A one-dimensional cluster ABC with contact forces

The real line holds one particle A of mass 9, one particle B of mass 5 and a fixed centre C. H = Σpᵢ²/2mᵢ + Σgᵢⱼδ(xᵢ − xⱼ) over three pairs (ħ = 1), where g(AB) = −3, g(AC) = −2 and g(BC) = −1. Is ABC stable, and where is the bottom E of its spectrum?

Decimal bounds, including those on the margin of stability, are rounded outwards (lower ones down, upper ones up). Percentages come from the printed bounds.

A pair of reduced mass μ has the cusp exp(−κ|x|), with κ = −μg: κ(AB) = 3 × 45/14 = 135/14, κ(AC) = 2 × 9 = 18 and κ(BC) = 1 × 5 = 5. So AB is bound at −½ × 135/14 × 3 = −405/28, AC is bound at −½ × 18 × 2 = −18 and BC is bound at −½ × 5 × 1 = −5/2.

Share each particle's kinetic energy equally among its attractive pairs (two for A, two for B), which then have reduced masses μ(AB) = 45/7, μ(AC) = 18 and μ(BC) = 10. That gives E ≥ −Σμg²/2 = −979/14 ≥ −69.9286.

Barta: E is at least the least Hψ/ψ of any positive ψ. The product ψ of the three cusps cancels every δ, and decays in each gap at the rate a = Σκ of the pairs spanning it. With vᵢ = −∂ᵢ ln ψ/mᵢ, the three orderings up to reflection have
ordering | a | v | Hψ/ψ = −Σ½mv² | probability
ABC | 387/14, 23 | −43/14, 13/14, 0 | −16641/392 − 845/392 = −1249/28 | 205/914
ACB | 387/14, 205/14 | −43/14, 0, 41/14 | −16641/392 − 8405/392 = −1789/28 | 161/457
BAC | 205/14, 23 | −41/14, −13/14, 0 | −8405/392 − 1521/392 = −709/28 | 387/914
The least value, in ACB, proves E ≥ −1789/28 ≥ −63.8929. The probabilities go as 1/Πa, and averaging gives E ≤ −553243/12796 ≤ −43.2356.

The v need not be a gradient. Squaring ∂ᵢ + mᵢvᵢ proves E ≥ −max Σ½mv² whenever the separation speeds of two neighbours, before and after their exchange, add up to at least −2g: 6 for AB, 4 for AC and 2 for BC. The centre C keeps v = 0. The optimum rounds to this, with v reversed and negated in mirror images.
ordering | v | Σ½mv²
ABC | −3.15, 0.5, 0 | 45.27625
ACB | −2.56, 0, 2.5 | 45.1162
BAC | −3.79, −1.44, 0 | 45.24145
In ACB, for instance, AC has 2.56 + 1.44 = 4 with CAB and CB has 2.5 − 0.5 = 2 with ABC. Hence E ≥ −45.27625.

For an upper bound, let the rate in a gap depend freely on the two groups that it separates: a = 26.3 for A–BC, 15.2 for B–AC and 25.9 for C–AB.
ordering | probability | v | Σ½mv² | contacts Σga
ABC | 0.2255 | −263/90, 0.08, 0 | 38.44 | −78.9 − 25.9 = −104.8
ACB | 0.3843 | −263/90, 0, 3.04 | 61.53 | −52.6 − 15.2 = −67.8
BAC | 0.3902 | −3.04, −107/90, 0 | 29.46 | −45.6 − 51.8 = −97.4
The unrounded entries give E ≤ −43.8825, and sums of 3, 8 and 24 such functions give −44.0736, −44.4165 and −44.4938 (0.34 s).

Against E ≤ −44.4938, relative gaps are 57% for shared kinetic energy, 44% for Barta and 1.6% for the unrounded v, whose bound is −45.1924 (5 ms). Uncertified, the optimum's multipliers (and the trial state) give probability 0.453 (0.419) to ACB, 0.328 (0.363) to BAC and 0.219 (0.218) to ABC, while ⟨δ⟩ is 12.42 (12.14) for AB, 20.90 (20.49) for AC and 11.32 (11.59) for BC.

Thresholds are −18 for B + AC, −405/28 for C + AB and −5/2 for A + BC. So ABC is stable, by at least 26.4938 and at most 27.1924, against B + AC.